Sturmian bounds for H₁₃¹²⁺ as a centred icosahedron

Nucleus 1 (charge 1) is at the origin; nuclei 2–13 (charge 1) are 2 from the origin along the cyclic shifts of (0,±2,±(√5+1)). They are held fixed. An electron in ℝ³, at distances r₁, …, r₁₃ from them, has H = −½Δ − 1/r₁ − … − 1/r₁₃ in atomic units. We enclose its ground energy E.

Bounds are rounded outwards (lower ones down, upper ones up), and the ratios Mv/v up for E's lower bound and down for its upper one. Gaps and percentages of −E come from the printed bounds.

The point group Ih makes the sites within {2–13} equivalent. The table gives the distances Rᵢⱼ, the potential of the other charges Zⱼ, and ⟨H⟩ (rounded up) in each nucleus's own 1s orbital. Distances, overlaps and matrices are shown rounded, but used unrounded.
site | to 1 | to 2–13 | Σ Zⱼ/Rᵢⱼ | 1s energy
1 | – | 2 (×12) | 6.00 | −6.17
2 | 2 | 2.10 (×5), 3.40 (×5), 4 | 4.60 | −4.95
Site 1 gives E ≤ −6.17, and merging all 13 units of charge gives E ≥ −84.5.

In the inner product of −½Δ + k²/2, k/rᵢ = Σₙ Pᵢₙ/n, where Pᵢₙ projects on the n² Sturmians of shell n about site i (hydrogen orbitals, all with exponent k). So H ≥ −k²/2 exactly when K = Σ ZᵢPᵢₙ/n is at most k (Birman–Schwinger). Past shell N, replacing 1/n by 1/(N+1) raises K and gives a lower bound on E, while replacing it by 0 gives an upper bound. As Σₙ Pᵢₙ = 1, either leaves a finite matrix.

For N = 1, K ≤ 6.5 + ½Σ ZᵢPᵢ₁, and that sum's nonzero eigenvalues are those of Mᵢⱼ = S(Rᵢⱼ)Zⱼ, with the overlap S(R) = (1+kR)e^(−kR). For a positive v, the top one lies between the least and greatest (Mv)ᵢ/vᵢ (Collatz–Wielandt). At k = 7.1, S(2) = 1.0×10⁻⁵ and the rest are under 0.0005. With v = 1 the greatest ratio is 1.001. So K ≤ 6.5 + 1.001/2 ≤ 7.1, and E ≥ −25.205.
For the upper bound, K ≥ Σ ZᵢPᵢ₁. At k = 1.8, S(2) = 0.126, S(2.10) = 0.109, S(3.40) = 0.016 and S(4) = 0.0061. Here are M, with its columns summed over equivalent sites, and a v:
M | 1 | 2–13 | v | Mv/v
1 | 1 | 1.508 | 3 | 2.005
2 | 0.126 | 1.627 | 2 | 1.815
So K reaches 1.815 ≥ 1.8, and E ≤ −1.62.

For N = 2, K ≤ 13/3 + Σ Zᵢ(2Pᵢ₁/3 + Pᵢ₂/6). The ground state is positive, hence symmetric, which leaves 5 functions: the 1s, the 2s and the 2p that points away from the centroid, each summed over equivalent sites and divided by the root of their number. With w = kR, overlaps along a bond are e^(−w) times −2w²/3 (1s, 2s), 1+w−2w²/3+w³/3 (2s, 2s), 2w(1+w)/3 (1s, facing 2p), w(1+w−w²)/3 (2s, facing 2p), 1+w−w³/3 (parallel 2pσ) and 1+w+w²/3 (2pπ). At k = 5.1, let G be the Gram matrix, and d be 5.1 − 13/3 divided by 2Zᵢ/3 or Zᵢ/6. Then G ≤ diag(d) proves K ≤ k.
G | 1s on 1 | 2s on 1 | 1s on 2–13 | 2s on 2–13 | 2p on 2–13 | d
1s on 1 | 1.000 | 0.000 | 0.001 | −0.009 | −0.010 | 1.15
2s on 1 | 0.000 | 1.000 | −0.009 | 0.038 | 0.041 | 4.6
1s on 2–13 | 0.001 | −0.009 | 1.001 | −0.008 | −0.005 | 1.15
2s on 2–13 | −0.009 | 0.038 | −0.008 | 1.038 | 0.022 | 4.6
2p on 2–13 | −0.010 | 0.041 | −0.005 | 0.022 | 1.016 | 4.6
diag(d) − G has the positive pivots 0.150, 3.60, 0.149, 3.56 and 3.58, so E ≥ −13.005.

More shells, with k tuned, give these bounds in interval arithmetic. Only functions invariant under Ih are needed, as the ground state is positive.
N | functions | tail 13/(N+1) | lower | upper | gap/(−E) | time
1 | 2 | 13/2 | −24.6 | −1.6 | 359% | 10 ms
2 | 5 | 13/3 | −12.6 | −2.7 | 154% | 10 ms
3 | 9 | 13/4 | −8.14 | −3.91 | 66% | 10 ms
4 | 14 | 13/5 | −6.76 | −4.97 | 28% | 10 ms
6 | 28 | 13/7 | −6.44 | −6.26 | 2.8% | 10 ms
8 | 52 | 13/9 | −6.421 | −6.398 | 0.36% | 20 ms
12 | 129 | 1 | −6.4139 | −6.4072 | 0.10% | 40 ms
16 | 260 | 13/17 | −6.4126 | −6.4100 | 0.041% | 0.1 s
20 | 458 | 13/21 | −6.4122 | −6.4107 | 0.023% | 0.4 s
From N = 12 to 20 the gap falls like N^−2.9. The upper bound passes site 1's −6.17 by N = 6. An uncertified Ritz calculation in 559 Gaussians gives −6.4116.

A cut only misprices the weight beyond it. Here, uncertified, are the N = 20 trial state's weights ⟨Pᵢₙ⟩ in percent, the Gaussians' ⟨1/rᵢ⟩ = −∂E/∂Zᵢ, and the same derivative of the N = 2 lower bound.
site | n=1 | 2 | 3 | 4 | 5 | 6 | 7 | n>7 | ⟨1/rᵢ⟩ | at N=2
1 | 32.2 | 38.0 | 21.4 | 7.1 | 0.9 | <0.1 | 0.3 | 0.1 | 1.21 | 2.66
2 | 1.1 | 4.8 | 14.9 | 28.2 | 29.6 | 15.8 | 4.1 | 1.5 | 0.499 | 1.86
So ⟨−½Δ⟩ ≈ −6.412 + 1.21 + 12×0.499 ≈ 0.79. Cutting only some sites from 20 shells to 2 drops the lower bound from −6.413 to −12.51 for {2–13} (95% of −E) and −6.431 for {1} (0.28%).

Changing the charge of {2–13}, at N = 20:
charge | E
0.25 | [−1.95267, −1.95196]
0.5 | [−3.43086, −3.42997]
0.75 | [−4.9186, −4.9175]
1 | [−6.4122, −6.4107]
1.25 | [−7.9102, −7.9082]
1.5 | [−9.4123, −9.4095]
E is concave in it, with slope −12⟨1/r₂⟩. So the chords from 1 to 0.75 and 1.25 prove 0.49 ≤ ⟨1/r₂⟩ ≤ 0.500.